Weighted clusters for the transverse-field Ising ferromagnet on a modulated triangular lattice, J = (−0.5, −0.2, −1, −0.5), h = 2.5

Spins 1/2 with Pauli matrices X, Y, Z sit on an infinite triangular lattice with a periodic pattern of couplings. Its 2D cell has three sites (A1, A2, B), and B(−1,1) is B shifted by (−1,1) cells. Each cell's nine bonds form four symmetry classes:
class 1, J₁ = −0.5: A1–A2 (making dimers)
class 2, J₂ = −0.2: A1–B(−1,1), A2–B(1,0) (making three-site paths)
class 3, J₃ = −1: A1–B, A1–B(0,1), A2–B, A2–B(0,1) (making one-dimensional strands)
class 4, J₄ = −0.5: A1–A2(−1,0), A1–A2(−1,1) (making chains)
H = Σ J ZᵢZⱼ − h Σ Xᵢ counts each bond once, with h = 2.5. Bound the ground-state energy per site, e.

Bounds are rounded outwards (lower ones down, upper ones up). Gaps and percentages come from the printed numbers.

Let z₁, z₂, z₃, z₄ be the means of ⟨ZZ⟩ over each class and x(A), x(B) those of ⟨X⟩ over each letter's sites. Then e = −(1/6)z₁ − (2/15)z₂ − (4/3)z₃ − (1/3)z₄ − (5/3)x(A) − (5/6)x(B). A site's X term anticommutes with its half of its bonds, of norm 1.85 at an A site and 2.2 at a B site. Their squares add, so e ≥ −(2/3)√(2.5² + 1.85²) − (1/3)√(2.5² + 2.2²) ≥ −3.1835.

Any state bounds e from above. These repeat a unit along the given cell vectors, perhaps with commuting or disjoint gates on top, so that interval arithmetic can evaluate them on the infinite lattice.
optimized unit | repeated by | e ≤
three unentangled spins | (1,0) (0,1) | −2.7637
three spins with 9 commuting gates exp(−iθSᶻSᶻ), one a bond, in local axes | (1,0) (0,1) | −2.7863
one 15-site cluster | (2,−5) (1,0) | −2.7825
one 15-site cluster joined by two 4-site and one 3-site gate | (2,−1) (1,−3) | −2.7864

For Anderson's cluster bound, spread one cell's total couplings, −0.5 for z₁, −0.4 for z₂, −4 for z₃, −1 for z₄, −5 for x(A) and −2.5 for x(B), over the matching terms in a cluster, to make an operator W. Averaged over its symmetry copies, ⟨W⟩ = 3e in the ground state, so e ≥ λ/3 for its lowest eigenvalue λ. The weights can be tuned, and other terms added with weights that cancel over equivalent places, since neither changes that average. These are five of 37 clusters tried with tuned weights, each the best trade-off of bound and simplicity in its size range, except IV, picked as a weaker contrast:
I, A1 with five of its six neighbours: A1, A2, B, B(0,1), A2(−1,0), A2(−1,1)
II, a triangle with five of its nine neighbours: A1, A2, B, B(0,1), A2(−1,0), A1(1,−1), A1(0,−1), A2(0,−1)
III, A1 with its six neighbours and four further sites: A1, A2, B(−1,1), A2(−1,0), A2(−1,1), B, B(0,1), A1(0,1), A1(0,−1), A2(0,1), A2(0,−1)
IV, B with its six neighbours and four further sites: B, A2(−1,0), A1(1,−1), A1, A2, A1(0,−1), A2(0,−1), B(1,0), B(−1,0), B(1,−1), B(−1,1)
V, A1 with its six neighbours and six further sites: A1, A2, B(−1,1), A2(−1,0), A2(−1,1), B, B(0,1), A1(−1,0), A1(−1,1), A1(0,1), A1(0,−1), B(−1,0), B(−1,2)

The table has certified lower bounds on e, with the number of free weights in brackets. The gap is from a row's best bound to the best trial state's energy, relative to that energy's magnitude, 2.7864.
cluster | sites | bonds by class | equal weights | tuned weights | added pair terms | added three-site terms | gap | seconds
I | 6 | 1+2+4+2 | −2.9817 | −2.8661 (3) | −2.8661 (5) | −2.8661 (12) | 2.9% | 0.3
II | 8 | 2+2+6+4 | −2.9016 | −2.8361 (7) | −2.8344 (18) | −2.8343 (80) | 1.7% | 1
III | 11 | 3+3+10+4 | −2.8667 | −2.8145 (12) | −2.8107 (47) | not run | 0.87% | 6
IV | 11 | 2+6+8+4 | −2.8943 | −2.8269 (4) | −2.8267 (8) | −2.8266 (22) | 1.4% | 3
V | 13 | 3+5+14+4 | −2.8545 | −2.8073 (16) | −2.8030 (75)* | not run | 0.60% | 63
A * marks a search that stopped early. On V, tuned weights close 69% of the gap from −2.8545 and added pair terms 6.3%.

Number the sites of III from 1 to 11. Each row's terms share its weight evenly.
for | terms | equal weight | mean in a ground state of that W | tuned weight
z₁ | 1–2 | −1/6 | 0.580 | −0.5
z₁ | 8–10, 9–11 | −1/3 | 0.371 | 0
z₂ | 1–3 | −2/15 | 0.466 | −0.3
z₂ | 4–6, 5–7 | −4/15 | 0.500 | −0.1
z₃ | 1–6, 1–7 | −0.8 | 0.612 | −2
z₃ | 2–6, 2–7 | −0.8 | 0.554 | −0.7
z₃ | 3–4, 3–5 | −0.8 | 0.462 | −0.1
z₃ | 6–9, 7–8 | −0.8 | 0.514 | −0.6
z₃ | 6–11, 7–10 | −0.8 | 0.447 | −0.6
z₄ | 1–4, 1–5 | −0.5 | 0.557 | −1
z₄ | 4–9, 5–8 | −0.5 | 0.452 | 0
x(A) | 1 | −0.625 | 0.594 | −2.8
x(A) | 2 | −0.625 | 0.721 | −0.9
x(A) | 4, 5 | −1.25 | 0.743 | −0.7
x(A) | 8, 9 | −1.25 | 0.795 | −0.3
x(A) | 10, 11 | −1.25 | 0.864 | −0.3
x(B) | 3 | −5/6 | 0.814 | −0.2
x(B) | 6, 7 | −5/3 | 0.663 | −2.3
Equal weights let x(A) be 0.594 on site 1 but 0.864 on the equivalent site 10. Tuning gives these two terms the weights −2.8 and −0.15, and both means become 0.747 in a mixture of the tuned W's lowest states. With these rounded weights, interval Cholesky factorization proves W ≥ −8.4472, so e ≥ −2.8158. The table's −2.8145 comes from a separate certificate, with the weights tuned to seven decimals.

That optimum still tells apart operators that the lattice makes equivalent. Added terms equalize the set below, the best of up to four tried, using four of the 35 further free weights.
added terms | mean beforehand | weight
Y₁Y₆, Y₁Y₇ | −0.126 | −0.58
Y₂Y₆, Y₂Y₇ | −0.113 | 0.38
Y₃Y₄, Y₃Y₅ | −0.095 | 0.18
Y₇Y₈, Y₆Y₉ | −0.116 | 0.01
Y₇Y₁₀, Y₆Y₁₁ | −0.117 | 0.01
The 18 earlier weights are now −0.54, 0.04, −0.39, −0.01, −3.3, 0.17, 0.28, −0.57, −0.58, −0.98, −0.02, −3.82, −0.21, −0.39, −0.3, −0.28, −0.04, −2.46. With this rounding, W ≥ −8.4374, so e ≥ −2.8125, a gain of 0.0033. The table's −2.8107 comes from a separate certificate, with all 47 free weights tuned to seven decimals.

The best lower bound is the table's entry for V with added pair terms, whose certificate isn't printed. So −2.8030 ≤ e ≤ −2.7864, which is 0.0227 to 0.0393 below the unentangled state's −2.7637. Quantum Monte Carlo on 972 sites at temperature 1/10 gives an uncertified −2.7910 ± 0.0007.
uncertified mean | optimum of cluster V | best trial state | difference × coefficient in e
z₁ | 0.4867 | 0.5386 | −0.0087
z₂ | 0.4852 | 0.5327 | −0.0063
z₃ | 0.5243 | 0.5739 | −0.0661
z₄ | 0.4742 | 0.5142 | −0.0133
x(A) | 0.7324 | 0.6904 | 0.0700
x(B) | 0.6949 | 0.6459 | 0.0408
The last column adds up to 0.0164, which differs from cluster V's gap of 0.0166 as its optimum's means are only approximate.

Retuning cluster III, without added terms, at other values of h gives these bounds, beside some of its uncertified means:
h | e ≥ | x(A) | x(B)
1 | −2.0953 | 0.27 | 0.23
1.5 | −2.2583 | 0.41 | 0.36
2 | −2.4935 | 0.57 | 0.52
3 | −3.2166 | 0.87 | 0.84
3.5 | −3.6647 | 0.93 | 0.91
4.5 | −4.6131 | 0.97 | 0.96
Used as a trial state at another h, the original ground state has energy e + (−(2/3)x(A) − (1/3)x(B))(h − 2.5), which can't be below that row's bound. Since e ≤ −2.7864, h = 3 gives (2/3)x(A) + (1/3)x(B) ≤ (−3.2166 + 2.7864)/(−0.5) ≤ 0.861 and h = 2 gives (2/3)x(A) + (1/3)x(B) ≥ (−2.4935 + 2.7864)/0.5 ≥ 0.585.